Free energy of the spin-½ transverse-field Ising ferromagnet on the edge-decorated honeycomb lattice at T = 3

The infinite edge-decorated honeycomb lattice has sites A to E in each cell (x,y). The bonds are A–B, A–C, A–E(0,−1), B–D(−1,0), C–D, D–E and their translates, where a bare letter means cell 0. Each site has Pauli matrices X, Y, Z, and H is the sum of −XᵢXⱼ over bonds and −Zᵢ over sites. Bound f = −T ln tr e^(−H/T) per site.

Bounds are rounded outwards (lower ones down, upper ones up). Gaps and their scale Δ come from the printed numbers, and Δ is rounded up.

Cover the lattice with copies of a tile of N sites. The product of their Gibbs states gives Nf ≤ −T ln tr e^(−H_tile/T) + ⟨cut bonds⟩ (Gibbs–Bogoliubov). For a lower bound, put bonds related by H's symmetries in one class, and divide each coupling in the tile by the share of its class that the tiles keep. H is then the mean of that tiling's symmetric images, and as f is concave in H, Nf is at least the scaled tile's free energy.

The tile 1 = A, 2 = B, 3 = C, 4 = D, 5 = E has the trace e^(2.01) + e^(1.82) + e^(1.46) + e^(1.27) + e^(1.14) + … ≈ 51.53, and the cut bonds average zero, so f ≤ −2.3652. Scaling 1–2, 1–3, 3–4, 4–5 by 3/2 makes the trace e^(2.44) + e^(2.36) + e^(1.74) + e^(1.66) + e^(1.34) + … ≈ 65.91, so f ≥ −2.5130.

These are the bounds from the most compact tiles found, with times that leave out that search.
N | bonds kept | f ≥ | f ≤ | time
5 | 4 of 6 | −2.5130 | −2.3652 | 0.01 s
10 | 9 of 12 | −2.4848 | −2.3806 | 0.4 s

Now order the sites by y, then x, then letter. Give each a shield, a few earlier sites, and let h be its bonds to earlier sites plus its field. By strong subadditivity, f is at least the mean over sites of ⟨h⟩ − T[S(site and shield) − S(shield)]. Each term alone is at least −T ln λmax(R), where R is e^(−h/T) traced over the site.
A has the earlier neighbour E(0,−1), and R = 2.226. Its shield then grows by D(−1,0), E(1,−1), E(−1,0).
B has the earlier neighbours A, D(−1,0), and R has eigenvalues 2.112 (×2), 2.582 (×2).
C has the earlier neighbour A, and R = 2.226. Its shield then grows by E(1,−1), E(−1,0), E(2,−1).
D has the earlier neighbour C, and R = 2.226. Its shield then grows by E(1,−1), E(−1,0), E(2,−1).
E has the earlier neighbour D, and R = 2.226. Its shield then grows by E(−1,0), E(2,−1), E(1,−1).
So −(3/5) ln(2.226 × 2.582 × 2.226 × 2.226 × 2.226) gives f ≥ −2.49. The Markov entropy decomposition instead minimizes that mean over density matrices that agree wherever their images under H's symmetries overlap, with shields grown to k sites. Its gap to the best tiling's f ≤ −2.3806 is given relative to Δ = 0.348, the most that the best lower bound lets f lie below −T ln 2.
k | unknown averages | f ≥ | gap/Δ | time
1 | 13 | −2.4604 | 23% | 0.1 s
2 | 53 | −2.4277 | 14% | 0.1 s
3 | 172 | −2.4269 | 13% | 0.2 s
4 | 721 | −2.4269 | 13% | 1 s

These are some uncertified averages in the density matrices that attain those bounds, with a dash where none of them holds the sites.
average | k = 1 | k = 2 | k = 4
⟨XX⟩ on A, B | 0.355 | 0.306 | 0.302
⟨Z⟩ on A | 0.280 | 0.290 | 0.292
⟨Z⟩ on B | 0.298 | 0.301 | 0.301
⟨XX⟩ on A, D(−1,0) | 0.924 | 0.114 | 0.094
⟨XX⟩ on E(0,−1), D(−1,0) | – | 0.096 | 0.029
⟨XX⟩ on C, E(1,−1) | – | 0.226 | 0.009
⟨XX⟩ on A, E(1,−1) | – | 0.699 | 0.003
⟨XX⟩ on E, E(−1,0) | – | 0.222 | 0.002

For comparison, the high-temperature series −T ln 2 − (11/10)T⁻¹ + (7/12)T⁻³ is no bound. It is set beside the bounds on f here.
T | k = 3 ≥ | tiles ≤ | series
12 | −8.410 | −8.396 | −8.409
6 | −4.340 | −4.315 | −4.340
3 | −2.427 | −2.380 | −2.425
3/2 | −1.654 | −1.573 | −1.600
3/4 | −1.452 | −1.320 | −0.604